CH₃ torsion in 2-methyl-1-buten-3-yne: the A–E splitting

The CH₃ group of 2-methyl-1-buten-3-yne (SMILES C#CC(=C)C) turns about its C–C bond. In cm⁻¹, on 2π-periodic functions,

H = −5.45 d²/dφ² + V, V = 732(1 − cos 3φ)/2 − 12(1 − cos 6φ)/2.

V was fitted to MP2/def2-TZVP energies along a relaxed scan, and F = 5.45 comes from the reduced moment of inertia; the rounded numbers define H.

H mixes the waves exp(imφ) only within a class of m modulo 3. Let E_A and E_E be the lowest levels for m ≡ 0 and m ≡ 1, and bound δ = E_E − E_A. All claims are about this model, not about experiment.

Bounds, including derived ones, are rounded outwards (lower ones down, upper ones up). Widths, ratios and the difference of two Ritz values come from the printed numbers.

With c = cos 3φ, V = 354 − 366c + 12c² ≥ 0. The positive function exp(bc) has local energy Hψ/ψ = V + 49.05(bc − b²(1 − c²)). At b = 1.75 that is 203.7844 − 280.1625c + 162.2156c², least at c = 0.864, so by Barta's inequality both levels are at least 82.81.

In plane waves the diagonal is 5.45m² + 360, and m is coupled to m ± 3 by −183 and to m ± 6 by 3. For E_E keep the 5 waves m = −5, −2, 1, 4, 7, whose diagonal entries are 496.25, 381.8, 365.45, 447.2, 627.05. The lowest eigenvector of this block is about (0.256, 0.573, 0.653, 0.403, 0.135), and gives E_E ≤ 93.8.

Since V ≥ 0 and E_E ≤ 93.8, on the omitted waves H − E_E is at least the diagonal matrix 5.45m² − 93.8, which is 255 at m = −8, 451.2 at m = 10, 565.65 at m = −11 and 827.25 at m = 13, and larger beyond. Eliminating them (a Schur complement) therefore takes at most Σₘ H_am H_mb/(5.45m² − 93.8) from the block, as a matrix in a and b. The corners lose 183²/255 + 3²/565.65 = 131.35 at m = −5 and 183²/451.2 + 3²/827.25 = 74.233 at m = 7; the off-diagonal entries beside them lose −2.15 and −1.22, and the diagonal loses 0.0353 at m = −2 and 0.0199 at m = 4. With 80.8 subtracted from its diagonal, the lowered block has the positive pivots 284.1, 185.8, 108.2, 66.53, 2.1. So E_E ≥ 80.8.

Keeping more waves of least |m| in each class gives:

waves | E_A | E_E | δ | width/final δ | time
1 | ≤ 360.0 | ≤ 365.5 | no bound | – | 2 ms
3 | [−179, 126] | [−4733, 130] | [−4859, 309] | 1.4×10⁷ | 8 ms
5 | [84.78, 92.57] | [80.8, 93.8] | [−12, 10] | 61000 | 20 ms
7 | [88.91, 89.16] | [88.82, 89.27] | [−0.34, 0.36] | 1900 | 40 ms
9 | [88.9969, 89.0008] | [88.9959, 89.0045] | [−0.005, 0.008] | 36 | 50 ms
11 | [88.997883, 88.997912] | [88.998233, 88.998314] | [0.00032, 0.00044] | 0.33 | 70 ms
13 | [88.99788799, 88.99788810] | [88.99824880, 88.99824918] | [0.00036070, 0.00036119] | 0.0014 | 90 ms
15 | [88.9978880081, 88.9978880084] | [88.9982488570, 88.9982488579] | [0.0003608486, 0.0003608498] | 3.3×10⁻⁶ | 100 ms

With 1 wave the omitted floor, 49.05 at |m| = 3, is not above the rounded upper bound 360, so E_A has no Schur bound. Barta's bound misses E_A by 6.2, or 17000 times δ, and the Schur bound overtakes it with 5 waves. The two levels' brackets separate with 11 waves. The difference of two Ritz values is no bound: with 9 waves it is 0.0037. For 2-methyl-1-buten-3-yne the splitting is 10.817 to 10.819 MHz, 6.62×10⁻⁵ of the free rotor's value 5.45 cm⁻¹.

Changing one thing at a time:

change | waves | E_A | δ | lower end/0.0003608486
CD₃ (F = 2.81) | 19 | [64.453, 64.454] | [7.683×10⁻⁷, 7.684×10⁻⁷] | 0.00213
CT₃ (F = 1.94) | 23 | [53.745, 53.746] | [9.263×10⁻⁹, 9.264×10⁻⁹] | 2.57×10⁻⁵
cos 6φ term dropped | 15 | [91.566, 91.567] | [0.000326511, 0.000326518] | 0.905
coefficient 732 lowered to 620 | 13 | [81.261, 81.262] | [0.001088, 0.001089] | 3.02
coefficient 732 raised to 840 | 15 | [95.895, 95.896] | [0.0001332, 0.0001333] | 0.369

Without the term in cos 6φ H is Mathieu's operator with q = 732/49.05 ≈ 14.9235. The deep-well formula 294.3·√(2/π)·q^(3/4)·exp(−4√q) gives 0.0003469, which is 1.06 times the certified 0.000326511.

Gaps and ratios use the printed bounds unless stated. Intermediate decimals and uncertified values are each rounded from full precision. The final splitting is the row with 15 waves.